A waveguide of width 2 with two bulges

x | 0 | 1 | 3 | 9 | 11 | 17 | 21 | 22
ceiling | 2 | 3 | 4 | 4 | 2 | 3 | 4 | 2
floor | 0 | 0 | 0 | 0 | 0 | 0 | 0 | 0

Two hard walls run straight between these heights, and level beyond them. Bound the eigenvalues λₙ of −∇² below the continuum.

Bounds are rounded outwards (lower ones down, upper ones up), and all levels with the potential V are rounded down. Gaps and percentages come from the printed numbers.

The continuum's edge is π²/4 = 2.467401. A cross-section of width w costs at least V = π²/w², so the lowest level of −f″ + Vf is a lower bound. Trial states f(x) times the local transverse ground state instead see W = V + (π²(a² + ab + b²)/3 + (a − b)²/4)/w², where a and b are the floor's and ceiling's slopes. So every level of −f″ + Wf is an upper bound (Born–Huang).

x | w | a, b | Ww²
0 to 1 | 2 to 3 | 0, 1 | 4π²/3 + 1/4 = 13.41
1 to 3 | 3 to 4 | 0, 1/2 | 13π²/12 + 1/16 = 10.75
3 to 9 | 4 | 0, 0 | π² = 9.870
9 to 11 | 4 to 2 | 0, −1 | 4π²/3 + 1/4 = 13.41
11 to 17 | 2 to 3 | 0, 1/6 | 109π²/108 + 1/144 = 9.968
17 to 21 | 3 to 4 | 0, 1/4 | 49π²/48 + 1/64 = 10.09
21 to 22 | 4 to 2 | 0, −2 | 7π²/3 + 1 = 24.03

At the energy edge − κ², the solution that decays on the left starts with f′/f = κ. By Sturm, a level lies lower exactly if f has a node or ends with f′/f < −κ. In unit steps, integrate with each step's least V at κ = 1.4, and with its largest W at κ = 1.3. The integration carries unrounded values.

to x | w there | least V | f′/f | largest W | f′/f
1 | 3 | 1.097 | 0.871 | 3.352 | 1.591
2 | 7/2 | 0.806 | 0.637 | 1.195 | 0.816
3 | 4 | 0.617 | 0.460 | 0.878 | 0.510
4 | 4 | 0.617 | 0.392 | 0.617 | 0.221
5 | 4 | 0.617 | 0.361 | 0.617 | 0.042
6 | 4 | 0.617 | 0.346 | 0.617 | −0.123
7 | 4 | 0.617 | 0.339 | 0.617 | −0.336
8 | 4 | 0.617 | 0.335 | 0.617 | −0.784
9 | 4 | 0.617 | 0.333 | 0.617 | −5.6
10 | 3 | 0.617 | 0.332 | 1.490 | node
11 | 2 | 1.097 | 0.647 | 3.352 | –
12 | 13/6 | 2.102 | 1.199 | 2.492 | –
13 | 7/3 | 1.813 | 1.148 | 2.123 | –
14 | 5/2 | 1.579 | 1.049 | 1.831 | –
15 | 8/3 | 1.388 | 0.954 | 1.595 | –
16 | 17/6 | 1.229 | 0.868 | 1.402 | –
17 | 3 | 1.097 | 0.788 | 1.242 | –
18 | 13/4 | 0.934 | 0.687 | 1.121 | –
19 | 7/2 | 0.806 | 0.590 | 0.955 | –
20 | 15/4 | 0.702 | 0.497 | 0.824 | –
21 | 4 | 0.617 | 0.407 | 0.718 | –
22 | 2 | 0.617 | 0.368 | 6.007 | –

The first ends above −1.4 with no node, so no level is below 0.5074. The second has a node, so λ₁ ≤ 0.7775. These and finer steps give these levels, where with V only the first is a bound:

step | levels with V | with W
1 | 0.6971, 0.9110, 0.9293, 1.285, 1.358, 1.703, 1.796, 2.143, 2.322 | 0.7489, 1.123, 1.189, 1.674, 1.699, 2.210, 2.326
1/4 | 0.7096, 0.9717, 0.9746, 1.371, 1.435, 1.821, 1.892, 2.264, 2.4240 | 0.7334, 1.063, 1.100, 1.548, 1.591, 2.055, 2.132
1/32 | 0.7136, 0.9893, 0.9933, 1.400, 1.462, 1.859, 1.926, 2.305, 2.4549 | 0.7296, 1.049, 1.078, 1.518, 1.564, 2.012, 2.087

Cutting off a lead 1.5 widths down with a Robin wall of coefficient κ leaves a tail that costs at least its threshold minus κ². So λₙ is at least the smaller of that and the cut region's n-th level, which finite elements bound by Lehmann–Goerisch. The same functions, with tails that decay at the rate κ, give upper bounds. Binding is the edge minus the upper bound.

n | κ | lower | upper | binding/edge | gap/binding
1 | 1.319 | 0.726360 | 0.726361 | 70.6% | 5.7×10⁻⁵%
2 | 1.196 | 1.03641 | 1.03642 | 58.0% | 0.00070%
3 | 1.188 | 1.05345 | 1.05346 | 57.3% | 0.00071%
4 | 0.9895 | 1.48803 | 1.48804 | 39.7% | 0.0010%
5 | 0.9678 | 1.53049 | 1.53050 | 38.0% | 0.0011%
6 | 0.718 | 1.95162 | 1.95163 | 20.9% | 0.0019%
7 | 0.667 | 2.02238 | 2.02240 | 18.0% | 0.0045%
8 | 0.3016 | 2.37633 | 2.37636 | 3.69% | 0.033%

Neumann cuts at x = 0 and 22 leave level 9 at or above 2.500, so exactly eight levels lie below the edge. Of the binding energies of the first eight, in steps of 1/32, V gives 101%, 103%, 104%, 109%, 107%, 118%, 122% and 178%, and W gives 100%, 99%, 98%, 97%, 96%, 88%, 85% and nothing. The stepped V also has one spurious level.